Five electrons on a sphere

Five electrons move on a continuous sphere of radius R = 0.1 bohr. In units of R and ħ²/mR², and with angular momenta l, H = Σ½lᵢ² + ΣV over ten pairs, with V = 0.1/r along the chord r. E is the lowest level of symmetry ²P°.

Bounds are rounded outwards (lower ones down, upper ones up); a tiny safety margin can shift even round values. Gaps come from the printed numbers.

Shells l = 0, 1, 2, 3, … have energies 0, 1, 3, 6, … This symmetry first occurs in the configuration s²p³, and has 1, 1, 4, 3, 1, 7, 8, … multiplets at kinetic energies 3, 5, 6, 7, 8, 9, 10, … So r ≤ 2 gives E ≥ 3 + 10 × 0.05 = 3.5.

In Legendre polynomials 1/r = ΣPₖ and r = 4/3 − (4/5)P₁ − (4/21)P₂ − … By exchange symmetry and angular momentum J, that state and the first of some other symmetries have these numbers of pairs.
pair | J | ⟨1/r⟩ = ⟨P₀⟩ + ⟨P₁⟩ + … | ⟨r⟩ | ²P° | ⁴S° | ²D° | ⁴Pᵉ
s², symmetric | 0 | 1 | 4/3 | 1 | 1 | 1 | 0
sp, antisymmetric | 1 | 1 − 1/3 = 2/3 | 8/5 | 9/2 | 9/2 | 9/2 | 7/2
sp, symmetric | 1 | 1 + 1/3 = 4/3 | 16/15 | 3/2 | 3/2 | 3/2 | 1/2
p², antisymmetric | 1 | 1 + 0 − 1/5 = 4/5 | 48/35 | 3/2 | 3 | 3/2 | 4
p², symmetric | 0 | 1 + 0 + 2/5 = 7/5 | 44/35 | 2/3 | 0 | 0 | 1/3
p², symmetric | 2 | 1 + 0 + 1/25 = 26/25 | 232/175 | 5/6 | 0 | 3/2 | 5/3
For ²P°, first order is 3 + 0.1 × (1.0000 + 3.0000 + 2.0000 + 1.2000 + 0.9333 + 0.8667), so E ≤ 3.901. Bazley's V ≥ Π(ΠV⁻¹Π)⁻¹Π, with Π projecting on this configuration, puts 1/⟨r⟩ for ⟨1/r⟩, giving 3 + 0.1 × (0.7500 + 2.8125 + 1.4063 + 1.0938 + 0.5303 + 0.6286) ≈ 3.722. The untouched levels start at 5, so E ≥ 3.722.

Projecting V + c on all products under a kinetic cut leaves the others above cut − 10c. For example 1/(V + 1.5) ≈ 0.627 − 0.0334P₁ − 0.0293P₂ − 0.0261P₃ − … Against Rayleigh–Ritz there, relative to the Coulomb shift 0.895:
cut | multiplets | c | lower | upper | gap | time
6 | 2 | 0.2 | 3.810 | 3.899 | 9.9% | 10 ms
7 | 6 | 0.3 | 3.834 | 3.898 | 7.2% | 40 ms
10 | 17 | 0.6 | 3.856 | 3.896 | 4.5% | 90 ms
12 | 39 | 0.8 | 3.863 | 3.895 | 3.6% | 0.20 s
15 | 81 | 1.1 | 3.869 | 3.895 | 2.9% | 0.48 s
19 | 163 | 1.5 | 3.874 | 3.895 | 2.3% | 3.4 s (with set-up for all rows)
At the last cut c = 0 would give 3.843. Altogether 3.874 ≤ E ≤ 3.895. In the trial state's main configurations, the projected (and trial) state has weight 0.999 (0.998) in s²p³, and its pairs average P₁ ≈ −0.106 (−0.106), P₂ ≈ −0.003 (−0.003) and P₃ ≈ −0.001 (−0.002).

The same method encloses those other symmetries' lowest levels.
symmetry | first in | first order | lowest level | against E
⁴S° | s²p³ | 3 + 0.1 × (1.0000 + 3.0000 + 2.0000 + 2.4000) ≈ 3.840 | [3.822, 3.837] | 0.037 to 0.073 below
²D° | s²p³ | 3 + 0.1 × (1.0000 + 3.0000 + 2.0000 + 1.2000 + 1.5600) ≈ 3.876 | [3.852, 3.872] | 0.002 to 0.043 below
⁴Pᵉ | sp⁴ | 4 + 0.1 × (2.3333 + 0.6667 + 3.2000 + 0.4667 + 1.7333) ≈ 4.840 | [4.821, 4.835] | 0.926 to 0.961 above